Stretching zero-point energy of GaCl₂

Consider the 2 bonds of GaCl₂, leaving out all other motion: 1 and 2 are Ga–Cl (2.187 Å, a = 1.59 Å⁻¹). With Δrᵢ a bond's extension and aᵢ its Morse parameter, let xᵢ = aᵢΔrᵢ ∈ ℝ, pᵢ = −i∂/∂xᵢ and yᵢ = 1 − exp(−xᵢ). Wilson's kinetic matrix and B3LYP/def2-TZVPP force constants, rounded and without couplings under 0.4%, give symmetric matrices g and f. In cm⁻¹, H = p·gp + y·fy, with

p·gp = 1.84(p₁² + p₂²) − 0.62p₁p₂,
y·fy = 19200(y₁² + y₂²) + 1200y₁y₂.

Bound its lowest eigenvalue E. All claims are about this model, not about experiment.

Bounds, including any figure marked "at least" or "at most", are rounded outwards (lower ones down, upper ones up); within lower bounds, ε and d·η/2 are rounded up, and the bonds' energies down. The percentages below come from the printed numbers.

Uncoupled, each bond would be a Morse oscillator with energy √(gᵢᵢfᵢᵢ) − gᵢᵢ/4, in all 2·187.497 = 374.994. Since |2gᵢⱼpᵢpⱼ| ≤ ε(gᵢᵢpᵢ² + gⱼⱼpⱼ²) for ε = |gᵢⱼ|/√(gᵢᵢgⱼⱼ), and likewise for f, paying for the cross terms leaves the shares (0.831, 0.831) of the gᵢᵢ and (0.968, 0.968) of the fᵢᵢ. So E ≥ 2·168.19 = 336.38, and with one quantum in bond 1 the next level is at least 670.47.

Completing a square with any vector field F(x) gives p·gp ≥ div F − F·g⁻¹F. Take F = N(y − η) for a matrix N with diagonal d, so that div F = Σdᵢ(1 − yᵢ), and put η = f⁻¹d/2. What remains is a quadratic form, and

E ≥ tr N − d·η/2 whenever f − Nᵀg⁻¹N ⪰ 0.

For N = diag(174, 174) that matrix has the pivots 2260, 23.5, and E ≥ 348 − 0.77. The choice N = √(gf) makes the matrix vanish. Its trace is half the sum of the harmonic frequencies 348.1, 399.9, which before their rounding is at least 374.0267. It has d = (187.01, 187.01) and η = (0.00472, 0.00472), whose unrounded values give d·η/2 ≤ 0.8832. A rounded version that passes the test exactly is N = [187.01, −12.96; −12.96, 187.01], which gives 373.1368.

From above, take the product of exp(−bᵢ(1 − mᵢ)xᵢ + bᵢyᵢ), with b = (102.2, 102.2) and means ⟨y⟩ = m = (0.00475, 0.00475). Its energy is 187.15 (kinetic) + 186.97 (variances) + 0.89 (m·fm). Ritz's method multiplies it by polynomials in y. Each distance below is to the best opposite bound, 373.146830 or 373.146845, relative to the anharmonic correction 0.8832.

method | bound | distance | time
N diagonal | ≥ 347.23 | 2930% | 20 ms
N full (4 entries) | ≥ 373.1435 | 0.38% | <1 ms
degree 0 (1 function) | ≤ 375.1 | 221% | 10 ms
degree 2 (6 functions) | ≤ 373.163 | 1.8% | 20 ms
degree 4 (15 functions) | ≤ 373.14704 | 0.024% | 10 ms
degree 6 (28 functions) | ≤ 373.146845 | 0.0017% | 10 ms

Temple's inequality, with the variance 0.003966 at degree 6 and the next level's bound 670.47, gives E ≥ 373.146830. That beats the full N. So 373.146830 ≤ E ≤ 373.146845 for GaCl₂, and the uncoupled value is too high by at least 1.8.

Relative to the diagonal, bonds 1 and 2 are coupled by −0.168 in g and 0.031 in f, and their y's have correlation −0.100 in the Ritz state. Ignoring it costs at most 26 from below (N diagonal) and at most 2.0 from above (a product).

Gaps and ratios use the printed bounds unless stated. Intermediate decimals and uncertified values are each rounded from full precision. The final lower bound is from Temple's inequality. The rounded N that is printed proves less.